Casimir bounds for spins 1 and 2 on an elongated square bipyramid

Sites 1…8 have spin s = 1; sites 9, 10 have spin s = 2. H = Σ J Sᵢ·Sⱼ over 20 bonds:
J = 2 on 1–2, 1–4, 1–5, 2–3, 2–6, 3–4, 3–7, 4–8, 5–6, 5–8, 6–7, 7–8
J = 1 on 1–9, 2–9, 3–9, 4–9, 5–10, 6–10, 7–10, 8–10
Bound E₀, the lowest of its 164,025 energies, by splitting H into solvable pieces.

Bounds are rounded outwards (lower ones down, upper ones up). Gaps, the slack and its shares come from the printed numbers.

If H is a sum of pieces, E₀ is at least the sum of their lowest eigenvalues. S(A) sums the spins on the sites A, so S(A)² = Σ s(s+1) + 2Σ Sᵢ·Sⱼ. Two such spins of sizes a and b, coupled to c (written a ⊗ b → c), have S(A)·S(B) = [c(c+1) − a(a+1) − b(b+1)]/2. Images are under the 16 symmetries generated by (1 2)(3 4)(5 6)(7 8), (1 4 3 2)(5 8 7 6) and (1 5)(2 6)(3 7)(4 8)(9 10).

Minimizing each bond, E₀ ≥ −12×2×1×(1 + 1) − 8×1×(2 + 1) = −72. That would need S₁·S(2,4,5,9) = −3×2 − 3 = −9, below its minimum −6.

A star is a site with some of its neighbours. A linear program shares the couplings among stars:
  S₁·S(2,4,5,9) ≥ −1×(5 + 1) = −6 [8 images]
Pairs in several pieces get their full J: 2×1 = 2 on 1–2, 1–5 (and pairs equivalent by symmetry). So E₀ ≥ −8×6 = −48. Triangles such as S(1,2,9)² gain nothing. Bicliques such as S(1,3)·S(2,4,9) gain nothing.

S(A)², S(B)² and S(A)·S(B) commute, so mixed pieces are solvable too, bonded or not:
  0.6 S₁·S(2,4,5,9) + 0.075 S(2,4,5,9)² is least at 1 ⊗ 4 → 3: 0.6×(−5) + 0.075×20 = −1.5 [8 images]
  0.4 S₁·S(2,4,5) ≥ −0.4×1×(3 + 1) = −1.6 [8 images]
  −0.15 S₁·S(6,8,10) + 0.025 S(6,8,10)² is least at 1 ⊗ 3 → 4: −0.15×3 + 0.025×12 = −0.15 [8 images]
  −0.4 S₁·S₃ ≥ −0.4×1×1 = −0.4; likewise S₂·S₄, S₅·S₇ and S₆·S₈
Pairs in several pieces get their full J: 2×0.6 + 2×0.4 = 2 on 1–2, 1–5; 2×0.15 + 2×0.05 − 0.4 = 0 on 1–3; 2×0.15 − 2×0.15 = 0 on 1–6; 0.6 + 2×0.15 + 2×0.05 = 1 on 1–9; 0.15 − 0.15 = 0 on 1–10 (and pairs equivalent by symmetry). Subtract the squares' s(s+1) terms, 2.2×2 + 0.8×6 = 9.2. So E₀ ≥ −8×1.5 − 8×1.6 − 8×0.15 − 4×0.4 − 9.2 = −36.8.

Any state's mean energy bounds E₀ from above. A collinear state with 2, 4, 5, 7 down frustrates 1–9, 3–9, 6–10, 8–10 and gives −16×2 + 4×2 = −24. In a coupled state Sᵢ acts as gᵢS(A) (projection theorem), with g = 1 at first. Joining A to B adds the energy K times the product S(A)·S(B), where K = Σ J gᵢgⱼ over the bonds between them:
  Align S(1,3,6,8) to 4: g = 1/4.
  Align S(2,4,5,7) to 4: g = 1/4.
  Align S(9,10) to 4: g = 1/2.
  S(1,3,6,8) with S(2,4,5,7), 4 ⊗ 4 → 1: product (2 − 20 − 20)/2 = −19, K = 12×2×(1/4)×(1/4) = 1.5, energy −28.5; g scales by 1/2 and 1/2.
  S(1…8) with S(9,10), 1 ⊗ 4 → 3: product (12 − 2 − 20)/2 = −5, K = 8×1×(1/8)×(1/2) = 0.5, energy −2.5.
So E₀ ≤ −28.5 − 2.5 = −31, with S = 3.

method | certified E₀ | relative gap to −33.324
20 bonds | ≥ −72.000 | 116%
+ 110 stars | ≥ −48.000 | 44%
+ 8 triangles | ≥ −48.000 | 44%
+ 18 bicliques | ≥ −48.000 | 44%
28 pieces as above | ≥ −36.800 | 10%
SDP, ⟨O†O⟩ ≥ 0 for O linear in the spins (8 moments, <0.1 s) | ≥ −51.001 | 53%
SDP, O quadratic (114 moments, <0.1 s) | ≥ −34.086 | 2.3%
collinear | ≤ −24.000 | 28%
coupled | ≤ −31.000 | 7.0%
matrix-product state (71 multiplets kept, S = 0, 0.8 s) | ≤ −33.324 | 0

Uncertified ⟨Sᵢ·Sⱼ⟩, averaged over images, in the matrix-product state (coupled state in brackets): −1.10 (−1.19) on 1–2, −1.30 (−1.19) on 1–5, −0.67 (−0.31) on 1–9. The last split's slack, −33.324 + 36.8 = 3.476, divides among its pieces by how far their means in that state (from unrounded correlations) exceed their minima:
piece | mean | minimum | share with images
0.4 S₁·S(2,4,5) | −1.399 | −1.6 | 46%
0.6 S₁·S(2,4,5,9) + 0.075 S(2,4,5,9)² | −1.338 | −1.5 | 37%
−0.15 S₁·S(6,8,10) + 0.025 S(6,8,10)² | −0.092 | −0.15 | 13%
−0.4 S₁·S₃ | −0.374 | −0.4 | 3%
Rounding makes the shares total 99%.